A moment hierarchy for spins 2 on a truncated cuboctahedron

All 48 sites have spin s = 2. H = Σ J Sᵢ·Sⱼ over 72 bonds:
J = 1 on the path 1–2–…–48, 1–8, 1–10, 2–43, 3–44, 4–7, 5–24, 6–21, 9–14, 11–38, 12–37, 13–16, 15–20, 17–32, 18–31, 19–22, 23–26, 25–46, 27–30, 28–47, 29–34, 33–36, 35–40, 39–42, 41–48, 45–48
It has 3.6×10³³ states and 48 site symmetries. Enclose its ground-state energy E₀.

Bounds are rounded outwards (lower ones down, upper ones up). Gaps and percentages come from the printed bounds.

Luttinger–Tisza. The matrix J has det(x − J) = x⁴(x + 3)(x + 2)²(x + 1)⁴(x − 1)⁴(x − 2)²(x − 3)(x² + 2x − 2)³(x² − 2x − 2)³(x³ − x² − 4x + 2)³(x³ + x² − 4x − 2)³. Its lowest eigenvalue is −3, so J + μ ⪰ 0 for μ = 3. Then H + ½Σ μSᵢ² is a sum of squares, and E₀ ≥ −½Σ μ s(s+1) = −½(48×3×6) ≥ −432.00. With s² instead, unentangled states have ⟨H⟩ ≥ −288.00.

Or split H into solvable pieces and their symmetry images, and add up the minima. S(A) sums the spins on the sites A:
  0.5 S₁·S(2,8,10) ≥ −0.5×2×(6 + 1) = −7 [48 images]
Pairs in several pieces get their full J: 2×0.5 = 1 on 1–2, 1–8, 1–10 (and pairs equivalent by symmetry). So E₀ ≥ −48×7 = −336. Luttinger–Tisza's optimum would make 0.5 S₁·S(2,8,10) ≈ −9.0, below its minimum.

Matrix-product states of spin 0 keeping 10, 30, 100 and 300 multiplets (480 s) certify E₀ ≤ −308.71, −315.97, −319.25 and −320.49. From below, minimize ⟨H⟩ over moments that obey ⟨O†O⟩ ≥ 0 for O in a growing span of operators, and two commutator conditions that any ground state meets. Quadratics are Sᵢ·Sⱼ, Sᵢ×Sⱼ and the symmetric traceless tensors SᵢᵃSⱼᵇ (also with i = j). Gaps are relative to the best trial energy, −320.49:
  the identity and the 48 spins, which is Luttinger–Tisza with the best μ (33 moments, <0.1 s): E₀ ≥ −432.00, gap 35%
  + quadratics on the 72 bonds (342 moments, 0.5 s): E₀ ≥ −324.70, gap 1.3%
  + quadratics on 192 pairs within distance 2 (1407 moments, 8 s): E₀ ≥ −323.50, gap 0.94%
  + ⟨[H, Sᵢ·Sⱼ×Sₖ]⟩ = 0 on connected sites (1407 moments, 9 s): no gain at this precision
  + ⟨[O†, [H, O]]⟩ ≥ 0 on bonds (1407 moments, 10 s): no gain at this precision
So −6.740 ≤ E₀/48 ≤ −6.676. Entanglement gains at least −288 + 320.49 = 32.49, and the enclosure's width, 3.01, is 9.3% of that.

The quadratics gain 108.5 in reaching −323.50. That bound falls to −332.49 (8% of the gain lost) without Sᵢ·Sⱼ, falls to −399.33 (70% of the gain lost) without Sᵢ×Sⱼ and barely changes without the tensors.

Uncertified mean ⟨Sᵢ·Sⱼ⟩ in the last relaxation (trial state in brackets), for 336 of the 1128 pairs:
  distance 1: −4.45 (−4.37) on 24 pairs like 1–2, −4.52 (−4.51) on 24 pairs like 1–8, −4.51 (−4.48) on 24 pairs like 1–10
  distance 2: 3.62 (3.64) on 48 pairs like 1–3, 3.83 (3.84) on 24 pairs like 1–9, 3.59 (3.60) on 48 pairs like 1–11
  distance 3: −3.56 (−3.56) on 24 pairs like 1–4
  distance 4: 3.46 (3.40) on 48 pairs like 1–5
  distance 5: −3.39 (−3.35) on 24 pairs like 1–16
  distance 6: 3.32 (3.27) on 48 pairs like 1–17
The pieces' gap of 4.8% arises as the trial state's unrounded correlations give 0.5 S₁·S(2,8,10) ≈ −6.68 against −7.

With ⟨H⟩ at most the trial energy, quadratics and commutators certify that in any ground state ⟨Sᵢ·Sⱼ⟩, averaged over the 24 pairs like 1–2, is in [−4.63, −4.09], below the unentangled limit −4. Likewise S(S+1) ≤ 65.4, so the total spin is at most 7. As no loop is frustrated, Lieb–Mattis does better, and gives exactly 0.